Critical couplings of two, three and many bosons with the attraction r·e^(−r) + e^(−4r)

In the 3D continuum (ħ = 1), N bosons have H = Σ pᵢ²/2 − gΣ v(rᵢⱼ), with v = r·e^(−r) + e^(−4r). Let g(N) be the infimum of the g at which H takes negative values. Bound g(3), and compare with g(2).

Final and intermediate bounds are rounded outwards (lower ones down, upper ones up), with the terms of ⟨v⟩ rounded down and the closing ranges of g inwards. Gaps come from the printed bounds.

1. Reduction to a pair. Since Σ pᵢ² ≥ Σ (pᵢ − pⱼ)²/N, H is at least 2/N of a sum of two-body Hamiltonians with coupling Ng/2. So g(N) ≥ 2g(2)/N. As v ≥ 0, by Birman and Schwinger 1/g(2) is the largest eigenvalue of the s-wave kernel K = √v(r)·min(r, r′)·√v(r′) on r > 0. No eigenvalue is negative, so the largest lies between tr K²/tr K and √(tr K²) ≤ tr K.

2. The trace. tr K = ∫rv dr = 2 + 1/16 = 33/16, so g(2) ≥ 0.4848 and g(3) ≥ 2·0.4848/3 = 0.3232.

3. The trace of the square. tr K² = 2∫vI dr, where I = ∫₀ʳ s²v ds = 193/32 − (6 + 6r + 3r² + r³)e^(−r) − (1/32 + r/8 + r²/4)e^(−4r). Collecting equal exponents, tr K² = 2(193/32 − 39/8 + 193/128 − 1.50325 − 7/1024) = 2.307953125. So 0.6582 ≤ 1/√(tr K²) ≤ g(2) ≤ tr K/tr K² ≤ 0.8937, and g(3) ≥ 2·0.6582/3 = 0.4388.

4. Three bosons. In exp(−(1/8)(r₁₂ + r₁₃ + r₂₃)), integrating out the third particle gives r₁₂ the density (r²/56 + r³/224 + r⁴/2688)e^(−r/2), so ⟨v⟩ ≥ 0.021164 + 0.014109 + 0.003919 + 0.000391 + 0.000065 + 0.000004 = 0.039652. By parts, the kinetic energy for each pair is (1/8)⟨1/r⟩ = 5/224, and ⟨H⟩ < 0 once g⟨v⟩ exceeds it. So g(3) ≤ (5/224)/0.039652 ≤ 0.5630.

5. Many bosons. With all in e^(−r/3), r₁₂ has the density (r²/54 + r³/81 + 2r⁴/729)e^(−2r/3), so ⟨v⟩ ≥ 0.0144 + 0.02304 + 0.01536 + 0.000364 + 0.000156 + 0.000029 = 0.053349. The relative kinetic energy is (1/18)(N − 1), against gN(N − 1)⟨v⟩/2. So N·g(N) ≤ (1/9)/0.053349 ≤ 2.083, while step 1 gives N·g(N) ≥ 1.3164.

Result: 0.4388 ≤ g(3) ≤ 0.5630. Relative to the lower bound on g(2), 0.6582, the gaps are 36.4% (trace) and 18.9% (trace of the square). For 0.5630 < g < 0.6582, three bind and two don't. For 0.4166 < g < 0.4388, five have negative energy and three don't. Numerically g(2) ≈ 0.6690 (uncertified).

Second case. N bosons have H = Σ pᵢ²/2 − gΣ v(rᵢⱼ), with v = r·e^(−r) + 8e^(−4r).

1. Reduction to a pair. As in the last case.

2. The trace. tr K = ∫rv dr = 2 + 1/2 = 5/2, so g(2) ≥ 0.4 and g(3) ≥ 2·0.4/3 = 4/15 ≥ 0.2666.

3. The trace of the square. tr K² = 2∫vI dr, where I = ∫₀ʳ s²v ds = 25/4 − (6 + 6r + 3r² + r³)e^(−r) − (1/4 + r + 2r²)e^(−4r). Collecting equal exponents, tr K² = 2(25/4 − 39/8 + 25/2 − 12.026 − 7/16) = 2.823. So 0.5951 ≤ 1/√(tr K²) ≤ g(2) ≤ tr K/tr K² ≤ 0.8856, and g(3) ≥ 2·0.5951/3 ≥ 0.3967.

4. Three bosons. In exp(−(1/6)(r₁₂ + r₁₃ + r₂₃)), integrating out the third particle gives r₁₂ the density (8r²/189 + 8r³/567 + 8r⁴/5103)e^(−2r/3), so ⟨v⟩ ≥ 0.032914 + 0.026331 + 0.008777 + 0.006663 + 0.001427 + 0.000135 = 0.076247. By parts, the kinetic energy for each pair is (1/6)⟨1/r⟩ = 5/126, and ⟨H⟩ < 0 once g⟨v⟩ exceeds it. So g(3) ≤ (5/126)/0.076247 ≤ 0.5205.

5. Many bosons. With all in e^(−r/3), r₁₂ has the density (r²/54 + r³/81 + 2r⁴/729)e^(−2r/3), so ⟨v⟩ ≥ 0.0144 + 0.02304 + 0.01536 + 0.002915 + 0.001249 + 0.000237 = 0.057201. The relative kinetic energy is (1/18)(N − 1), against gN(N − 1)⟨v⟩/2. So N·g(N) ≤ (1/9)/0.057201 ≤ 1.943, while step 1 gives N·g(N) ≥ 1.1902.

Result: 0.3967 ≤ g(3) ≤ 0.5205. Relative to the lower bound on g(2), 0.5951, the gaps are 42.7% (trace) and 20.8% (trace of the square). For 0.5205 < g < 0.5951, three bind and two don't. For 0.3886 < g < 0.3967, five have negative energy and three don't. Numerically g(2) ≈ 0.6132 (uncertified).

Third case. N bosons have H = Σ pᵢ²/2 − gΣ v(rᵢⱼ), with v = r·e^(−r) + 48e^(−4r).

1. Reduction to a pair. As in the last case.

2. The trace. tr K = ∫rv dr = 2 + 3 = 5, so g(2) ≥ 0.2 and g(3) ≥ 2·0.2/3 = 2/15 ≥ 0.1333.

3. The trace of the square. tr K² = 2∫vI dr, where I = ∫₀ʳ s²v ds = 15/2 − (6 + 6r + 3r² + r³)e^(−r) − (3/2 + 6r + 12r²)e^(−4r). Collecting equal exponents, tr K² = 2(15/2 − 39/8 + 90 − 72.156 − 63/4) = 9.438. So 0.3255 ≤ 1/√(tr K²) ≤ g(2) ≤ tr K/tr K² ≤ 0.5298, and g(3) ≥ 2·0.3255/3 = 0.217.

4. Three bosons. In exp(−0.3(r₁₂ + r₁₃ + r₂₃)), integrating out the third particle gives r₁₂ the density (216r²/875 + 648r³/4375 + 648r⁴/21875)e^(−1.2r), so ⟨v⟩ ≥ 0.06322 + 0.06897 + 0.03135 + 0.16854 + 0.05834 + 0.00897 = 0.39939. By parts, the kinetic energy for each pair is 0.3⟨1/r⟩ = 9/70, and ⟨H⟩ < 0 once g⟨v⟩ exceeds it. So g(3) ≤ (9/70)/0.39939 ≤ 0.3220.

5. Many bosons. With all in e^(−3r/4), r₁₂ has the density (27r²/128 + 81r³/256 + 81r⁴/512)e^(−3r/2), so ⟨v⟩ ≥ 0.0324 + 0.07776 + 0.07776 + 0.12171 + 0.09958 + 0.03621 = 0.44542. The relative kinetic energy is (9/32)(N − 1), against gN(N − 1)⟨v⟩/2. So N·g(N) ≤ (9/16)/0.44542 ≤ 1.263, while step 1 gives N·g(N) ≥ 0.651.

Result: 0.217 ≤ g(3) ≤ 0.3220. Relative to the lower bound on g(2), 0.3255, the gaps are 58.0% (trace) and 32.3% (trace of the square). For 0.3220 < g < 0.3255, three bind and two don't. For 0.2105 < g < 0.217, six have negative energy and three don't. Numerically g(2) ≈ 0.3442 (uncertified).